The Neumann gap of an undecomino

· · A · ·
B C D · ·
E F G H I
J K · · ·

With ∂ψ/∂n = 0 on the boundary of these 11 unit squares, the continuum −∇² has λ₁ = 0. Bound λ₂. Refine the bounds with high-order elements.

Bounds are rounded outwards (lower ones down, upper ones up). Widths come from the printed bounds.

Let m be the mean of ψ on a square. Over adjacent pairs, Σ(m − m′)² ≤ ∫|∇ψ|², and the variance within the squares is at most ∫|∇ψ|²/π². Adding the variances between and within them gives 1/λ₂ ≤ 1/a + 1/π², where a is the gap of the squares' graph Laplacian.

Dropping BE, DG and JK leaves a tree. Join every pair of squares by its path. By Cauchy–Schwarz, 11/a is at most the largest total length of the paths through one link.

link | smaller side | sizes | each side's summed distances to it | total length
CF | ABCD | 4, 7 | 4, 10 | 4×7 + 7×4 + 4×10 = 96
FG | GHI | 3, 8 | 3, 12 | 3×8 + 8×3 + 3×12 = 84
GH | HI | 2, 9 | 1, 20 | 2×9 + 9×1 + 2×20 = 67
CD | AD | 2, 9 | 1, 18 | 2×9 + 9×1 + 2×18 = 63
EF | EJ | 2, 9 | 1, 15 | 2×9 + 9×1 + 2×15 = 57
HI | I | 1, 10 | 0, 29 | 10 + 29 = 39
AD | A | 1, 10 | 0, 27 | 10 + 27 = 37
EJ | J | 1, 10 | 0, 24 | 10 + 24 = 34
BC | B | 1, 10 | 0, 20 | 10 + 20 = 30
FK | K | 1, 10 | 0, 17 | 10 + 17 = 27

So a ≥ 11/96 and λ₂ ≥ 0.113. The full Laplacian has the diagonal (1, 2, 3, 3, 3, 4, 3, 2, 1, 2, 2). With 0.304 taken off it, the pivots are 0.696, 1.70, 2.11, 0.784, 1.84, 1.79, −0.632, 3.28, 0.391, 1.04, 0.0011. Only G's is negative, so a > 0.304 and λ₂ ≥ 0.294. From above, try a bilinear ψ with these corner values:

 ·  ·  0 −1  ·  ·
−7 −5 −1  0  ·  ·
−8 −6 −1  6 18 22
−8 −7 −3  9 18 22
−9 −8 −7  ·  ·  ·

Summed from A to K, ∫|∇ψ|² = (4 + 30 + 124 + 186 + 16 + 136 + 568 + 684 + 96 + 12 + 84)/6 = 970/3, ∫ψ² = (10 + 1536 + 442 + 120 + 1900 + 718 + 550 + 6192 + 14448 + 2310 + 1446)/36 = 7418/9 and ∫ψ = 1/2. Without its mean, ψ gives λ₂ ≤ 0.393. On triangles of diameter h, Crouzeix–Raviart elements with Liu's correction, and conforming linear ones, give these lower and upper bounds:

h | edges | lower | upper | width/upper | time
1 | 75 | 0.323 | 0.394 | 18% | 6 ms
1/2 | 282 | 0.343 | 0.371 | 7.5% | 10 ms
1/4 | 1092 | 0.351 | 0.362 | 3.0% | 20 ms
1/8 | 4296 | 0.3543 | 0.3583 | 1.1% | 0.1 s (also bounding λ₃ to λ₆)

The finest mesh also proves λ₃ ≥ ρ = 0.649. For a normalized trial state u of energy Λ < ρ and a field σ with div σ = −Λu and σ·n = 0 on the walls, let η² = ∫|σ − ∇u|². Lehmann–Goerisch gives 1/λ₂ ≤ 1/Λ + ρη²/(Λ²(ρ − Λ)).

degree | triangles | η² | lower | upper Λ | width/upper | time
2 | 44 | 0.00743 | 0.345 | 0.362 | 4.7% | 10 ms
3 | 116, graded | 0.00010 | 0.35610 | 0.35633 | 0.065% | 20 ms
4 | 188, graded | 2.77×10⁻⁶ | 0.3562523 | 0.3562585 | 0.0017% | 40 ms